H, 5 bohr off the centre of a cavity of radius 10, m = 2: a lower bound from the local energy, built term by term

An electron moves at distance a from a nucleus A of charge 1, fixed on the z axis at z = −2.5. Its distance from the point B on that axis at z = 2.5 is b, and a hard wall confines it to b ≤ 10. E is the lowest level with angular momentum 2 about the z axis. In atomic units
  H = −∇²/2 + V, with V = −1/a.
A large variational calculation gives E ≈ 0.015807 (computed). The task is to prove a lower bound without a basis set.

The configurations are |a − b| ≤ 5 ≤ a + b with b ≤ 10. Let c = (a² + b² − 25)/(2ab), the cosine of the angle between the directions to A and B. The lowest state is unique and has no nodes beyond those that its symmetry forces, so it is χ times a function of a and b, where χ = (x + iy)². As ∇²χ = 0, ∇²(χf) = χΔf, where Δf = ∇²f + 2∇χ·∇f/χ. Then
  |∇a|² = 1, |∇b|² = 1, ∇a·∇b = c, Δa = 6/a, Δb = 6/b.

The local energy of φ = χ exp(−S) is
  W = Hφ/φ = V + ΔS/2 − |∇S|²/2.
For any state ψ of this form, integration by parts gives ⟨ψ|H − W|ψ⟩ = ∫|∇ψ − ψ∇φ/φ|²/2 ≥ 0, so E ≥ inf W (Barta's inequality). Here S must be finite inside the region. It may have cusps, but no kink across a surface, which would add a delta function to W. W is concave in the coefficients of S, so optimizing them is a convex problem with one constraint for each configuration, and only a few constraints are active. Adding a multiple of f to S changes W at the rate Δf/2 − ∇S·∇f. It can raise the best bound by at most its coefficient times the sum of these rates, weighted by the active constraints' Lagrange multipliers. Limits are for ε → 0⁺. Where W diverges, the constraint is that its leading coefficient is not negative, and the rates are those of that coefficient. The rates use the printed coefficients. Multipliers and optimized values are only computed. The multipliers add up to 1, apart from those where W diverges, and negligible ones are left out. “Proved” means that W ≥ the bound, with its denominators cleared, was verified rigorously for all configurations by Bernstein subdivision. Proved bounds are rounded down, and the gaps and their percentages come from the bounds and E as printed.

Start with S = αa + β ln(100 − b²), for which
  W = (3α − 1)/a − α²/2 − 7β/(100 − b²) + 2αβbc/(100 − b²) − 2(β² + β)b²/(100 − b²)².
With β = −1 and α = 0.334, E ≥ −0.011 is proved, which leaves a gap of 0.027 to the computed E.
At the optimum, the active constraints are:
  (1) a = 12.2, b = 7.2 (on the axis, on the side of B): multiplier 1
  (2) a = ε, b = 5 + ε (at A): εW → 3α − 1, multiplier 0.13
Constraint (1) lies on a = 5 + b, where
  W = −7β/(100 − b²) − 2βb²/(100 − b²)² + (3α − 1)/(5 + b) − (α − 2βb/(100 − b²))²/2.

Each new term comes from a scan of simple ones, with constants sized from the variational wave function. Every candidate in turn is added, with all the coefficients roughly optimized, and one is picked by how much of the gap it closes, with a penalty for a long Δf. The other candidates shown are sampled afterwards, favouring those that gain, but leaving out any that beat it or nearly tie. Pairs of the candidates shown are tried too, though some may be skipped. A pair is kept only if it looks clearly better than those tried that include the term picked and have no tiny coefficient. The search also tries dropping a term that it added earlier, or changing any constant in it. These tries are reported only when they are adopted.

Round 1. About 40 candidates are tried for a term γf, including these:
  f = a², Δf = 14.
  f = a(a² − b²), Δf = 10a − 6b²/a − 4bc.
  f = a⁴, Δf = 36a².
  f = (a² − b²)², Δf = 200.
  f = ln(20 + a), Δf = 6/(a(20 + a)) − 1/(20 + a)².
With all the coefficients optimized again:
  f | rates at (1), (2) | weighted sum | best γ | bound
  a² | −8.4, 0 | −8.4 | −0.0023 | −0.0072
  a(a² − b²) | −100, −75 | −110 | −0.00064 | 0.0000
  a⁴ | −1900, 0 | −1900 | −0.0000059 | −0.0079
  (a² − b²)² | −1100, 0 | −1100 | −0.000042 | 0.0057
  ln(20 + a) | −0.013, 0.15 | 0.0065 | 3.3 | −0.0072
Keep (a² − b²)², so that S = αa + β ln(100 − b²) + γ(a² − b²)².
With γ = −0.00004, β = −1 and α = 0.335, E ≥ 0.0056 is proved, which leaves a gap of 0.010.
At the optimum, the active constraints are:
  (1) a = 7.9, b = 6.2 (on the side of B): multiplier 0.96
  (2) a = 1, b = 6 (on the axis, on the side of A): multiplier 0.04
  (3) a = 5, b = 10 − ε (at the wall, on the axis, on the side of A): ε²W → −β²/2 − β/2, multiplier 0.082
Constraint (2) lies on a = b − 5, where
  W = 4γ(b − 5)² − 8γb(b − 5) + 4γb² − 7β/(100 − b²) − 2βb²/(100 − b²)² + (3α − 1)/(b − 5) − (α − 20γ(2b − 5)(b − 5) + 20γb(2b − 5) − 2βb/(100 − b²))²/2.

Round 2. About 40 candidates are tried for a term δf, including these:
  f = ab⁴, Δf = 36ab² + 6b⁴/a + 8b³c.
  f = a²/(100 + a²), Δf = 14/(100 + a²) − 22a²/(100 + a²)² + 8a⁴/(100 + a²)³.
  f = ln(400 + a² − b²), Δf = −100/(400 + a² − b²)².
  f = a(a² − b²).
With all the coefficients optimized again:
  f | rates at (1), (2), (3) | weighted sum | best δ | bound
  ab⁴ | 2600, 4300, 0 | 2700 | 0.0000012 | 0.0083
  a²/(100 + a²) | −0.0080, 0.059, 0 | −0.0053 | −1.5 | 0.0087
  ln(400 + a² − b²) | −0.0046, 0.013, 0 | −0.0039 | −0.73 | 0.0073
  a(a² − b²) | −11, −93, 0 | −14 | −0.00040 | 0.0089
Keep a(a² − b²), so that S = αa + β ln(100 − b²) + γ(a² − b²)² + δa(a² − b²).
With δ = −0.0004, γ = −0.000027, β = −1 and α = 0.33, E ≥ 0.0088 is proved, which leaves a gap of 0.0070.
At the optimum, the active constraints are:
  (1) a = 6.9, b = 5.9 (on the side of B): multiplier 0.94
  (2) a = 3.5, b = 8.5 (on the axis, on the side of A): multiplier 0.06
  (3) a = 5, b = 10 − ε (at the wall, on the axis, on the side of A): ε²W → −β²/2 − β/2, multiplier 0.073

Round 3. About 40 candidates are tried for a term ηf, including these:
  f = a⁴.
  f = ln(20 + a).
  f = b⁶, Δf = 66b⁴.
  f = b⁴, Δf = 36b².
  f = ab⁴.
  f = a³, Δf = 24a.
With all the coefficients optimized again:
  f | rates at (1), (2), (3) | weighted sum | best η | bound
  a⁴ | 290, 58, 0 | 280 | 0.000017 | 0.0124
  ln(20 + a) | −0.00065, −0.0048, 0 | −0.00090 | −1.0 | 0.0094
  b⁶ | 22000, −80000, 0 | 16000 | 0.00000012 | 0.0095
  b⁴ | 280, −1000, 0 | 200 | 0.000014 | 0.0113
  ab⁴ | 2500, −1600, 0 | 2300 | 0.0000013 | 0.0113
  a³ | 21, 7.2, 0 | 20 | 0.00014 | 0.0110
Keep a⁴, so that S = αa + β ln(100 − b²) + γ(a² − b²)² + δa(a² − b²) + ηa⁴.
With η = 0.000017, δ = −0.0005, γ = −0.000031, β = −0.989 and α = 0.321, E ≥ 0.0123 is proved, which leaves a gap of 0.0035.
At the optimum, the active constraints are:
  (1) a = 6.7, b = 6.7: multiplier 0.82
  (2) a = 2.9, b = 7.9 (on the axis, on the side of A): multiplier 0.12
  (3) a = 9.9, b = 9 (on the side of B): multiplier 0.06
  (4) a = ε, b = 5 + ε (at A): εW → 3α − 75δ − 1, multiplier 0.02

Round 4. About 35 candidates are tried for a term ζf, including these:
  f = ln(100 + a² − b²), Δf = −100/(100 + a² − b²)².
  f = ln(130 + a² − b²), Δf = −100/(130 + a² − b²)².
  f = ab², Δf = 14a + 6b²/a + 4bc.
  f = ln(200 + a² − b²), Δf = −100/(200 + a² − b²)².
  f = b⁶.
With all the coefficients optimized again:
  f | rates at (1), (2), (3), (4) | weighted sum | best ζ | bound
  ln(100 + a² − b²) | −0.0054, 0.14, −0.0051, 0 | 0.012 | 0.082 | 0.0130
  ln(130 + a² − b²) | −0.0033, 0.090, −0.0035, 0 | 0.0079 | 0.090 | 0.0128
  ab² | 9.3, 20, −210, 75 | −1.1 | no gain (meaning under about 1% of what is left to gain)
  ln(200 + a² − b²) | −0.0015, 0.049, −0.0019, 0 | 0.0045 | 0.12 | 0.0127
  b⁶ | 26000, −9300, −230000, 0 | 6400 | 0.000000014 | 0.0124
Keep ln(100 + a² − b²), so that S = αa + β ln(100 − b²) + γ(a² − b²)² + δa(a² − b²) + ηa⁴ + ζ ln(100 + a² − b²).
With ζ = 0.08, η = 0.000017, δ = −0.0006, γ = −0.000018, β = −0.993 and α = 0.321, E ≥ 0.0128 is proved, which leaves a gap of 0.0030.
At the optimum, the active constraints are:
  (1) a = 6.2, b = 5.4 (on the side of B): multiplier 0.82
  (2) a = 10.3, b = 9.1 (on the side of B): multiplier 0.07
  (3) a = 3.6, b = 8.6 (on the axis, on the side of A): multiplier 0.06
  (4) a = 5 + ε, b = ε (at B): multiplier 0.05

Round 5. About 35 candidates are tried for a term κf, including these:
  f = b, Δf = 6/b. It makes εW → 3κ at a = 5 + ε, b = ε, so κ ≥ 0.
  f = a/(150 − b²), Δf = 6/(a(150 − b²)) + 14a/(150 − b²)² + 4bc/(150 − b²)² + 8ab²/(150 − b²)³.
  f = b²/(20 + a)², Δf = 14/(20 + a)² − 12b²/(a(20 + a)³) − 8bc/(20 + a)³ + 6b²/(20 + a)⁴.
  f = ln(200 + a² − b²).
  f = ab, Δf = 6a/b + 6b/a + 2c. It makes εW → 15κ at a = 5 + ε, b = ε, so κ ≥ 0.
  f = ab⁴.
With all the coefficients optimized again:
  f | rates at (1), (2), (3), (4) | weighted sum | best κ | bound
  b | 0.18, −1.1, −0.65, +∞ | +∞ | 0.0072 | 0.01353
  a/(150 − b²) | 0.0028, −0.041, −0.0030, 0.0037 | −0.00057 | −0.29 | 0.01317
  b²/(20 + a)² | 0.0035, −0.015, −0.018, 0.011 | 0.0013 | 0.21 | 0.01323
  ln(200 + a² − b²) | −0.0062, −0.0053, 0.069, −0.014 | −0.0020 | −0.66 | 0.01366
  ab | 2.2, −19, −2.7, +∞ | +∞ | 0.0010 | 0.01346
  ab⁴ | 2300, −32000, −2700, 0 | −520 | −0.00000028 | 0.01310
Keep ln(200 + a² − b²), so that S = αa + β ln(100 − b²) + γ(a² − b²)² + δa(a² − b²) + ηa⁴ + ζ ln(100 + a² − b²) + κ ln(200 + a² − b²).
With κ = −0.7, ζ = 0.39, η = 0.0000167, δ = −0.00058, γ = −0.000006, β = −0.995 and α = 0.32, E ≥ 0.0135 is proved, which leaves a gap of 0.0023.
At the optimum, the active constraints are:
  (1) a = 6.7, b = 7 (on the side of A): multiplier 0.776
  (2) a = 5.2, b = 0.2 (on the axis, on the side of B): multiplier 0.17
  (3) a = 2.5, b = 7.5 (on the axis, on the side of A): multiplier 0.05
  (4) a = 14.27, b = 9.75 (on the side of B): multiplier 0.004

Round 6. The term (a² − b²)² now adds little, as the others alone can reach 0.01361.
Drop it, so that S = αa + β ln(100 − b²) + δa(a² − b²) + ηa⁴ + ζ ln(100 + a² − b²) + κ ln(200 + a² − b²).
With κ = −0.9, ζ = 0.49, η = 0.000014, δ = −0.00054, β = −0.998 and α = 0.323, E ≥ 0.0135 is proved, which leaves a gap of 0.0023.
At the optimum, the active constraints are:
  (1) a = 6.6, b = 7.1 (on the side of A): multiplier 0.736
  (2) a = 5.7, b = 0.7 (on the axis, on the side of B): multiplier 0.21
  (3) a = 2.4, b = 7.4 (on the axis, on the side of A): multiplier 0.05
  (4) a = 14.77, b = 9.77 (on the axis, on the side of B): multiplier 0.004

Round 7. About 35 candidates are tried for a term γf, including these:
  f = a³.
  f = a²/(50 + a²), Δf = 14/(50 + a²) − 22a²/(50 + a²)² + 8a⁴/(50 + a²)³.
  f = b⁴.
  f = a².
  f = b³, Δf = 24b.
  f = ln(120 − b²), Δf = −14/(120 − b²) − 4b²/(120 − b²)².
With all the coefficients optimized again:
  f | rates at (1), (2), (3), (4) | weighted sum | best γ | bound
  a³ | 8.0, 39, 18, −2900 | 3.4 | 0.000052 | 0.01380
  a²/(50 + a²) | −0.012, 0.015, 0.056, −0.093 | −0.0033 | −0.33 | 0.01427
  b⁴ | 120, 8.4, −73, −16000 | 22 | 0.0000019 | 0.01364
  a² | −0.19, 3.6, 3.9, −130 | 0.29 | 0.00033 | 0.01370
  b³ | 1.8, 8.0, −19, −1200 | −2.7 | no gain
  ln(120 − b²) | −0.0089, −0.055, 0.015, 3.1 | −0.0050 | −0.038 | 0.01380
Keep a²/(50 + a²), so that S = αa + β ln(100 − b²) + δa(a² − b²) + ηa⁴ + ζ ln(100 + a² − b²) + κ ln(200 + a² − b²) + γa²/(50 + a²).
With γ = −0.32, κ = −1.3, ζ = 0.68, η = 0.000011, δ = −0.00048, β = −1 and α = 0.3491, E ≥ 0.01422 is proved, which leaves a gap of 0.0016.

In all, S = 0.3491a − ln(100 − b²) − 0.00048a(a² − b²) + 0.000011a⁴ + 0.68 ln(100 + a² − b²) − 1.3 ln(200 + a² − b²) − 0.32a²/(50 + a²)
gives E ≥ 0.01422. The gap is 5.9% of the first one. Optimized, all the terms give 0.01427, and leaving out one that was added earlier would give:
  without a(a² − b²): 0.0104
  without a⁴: 0.0135
  without ln(100 + a² − b²): 0.0086
  without ln(200 + a² − b²): 0.0113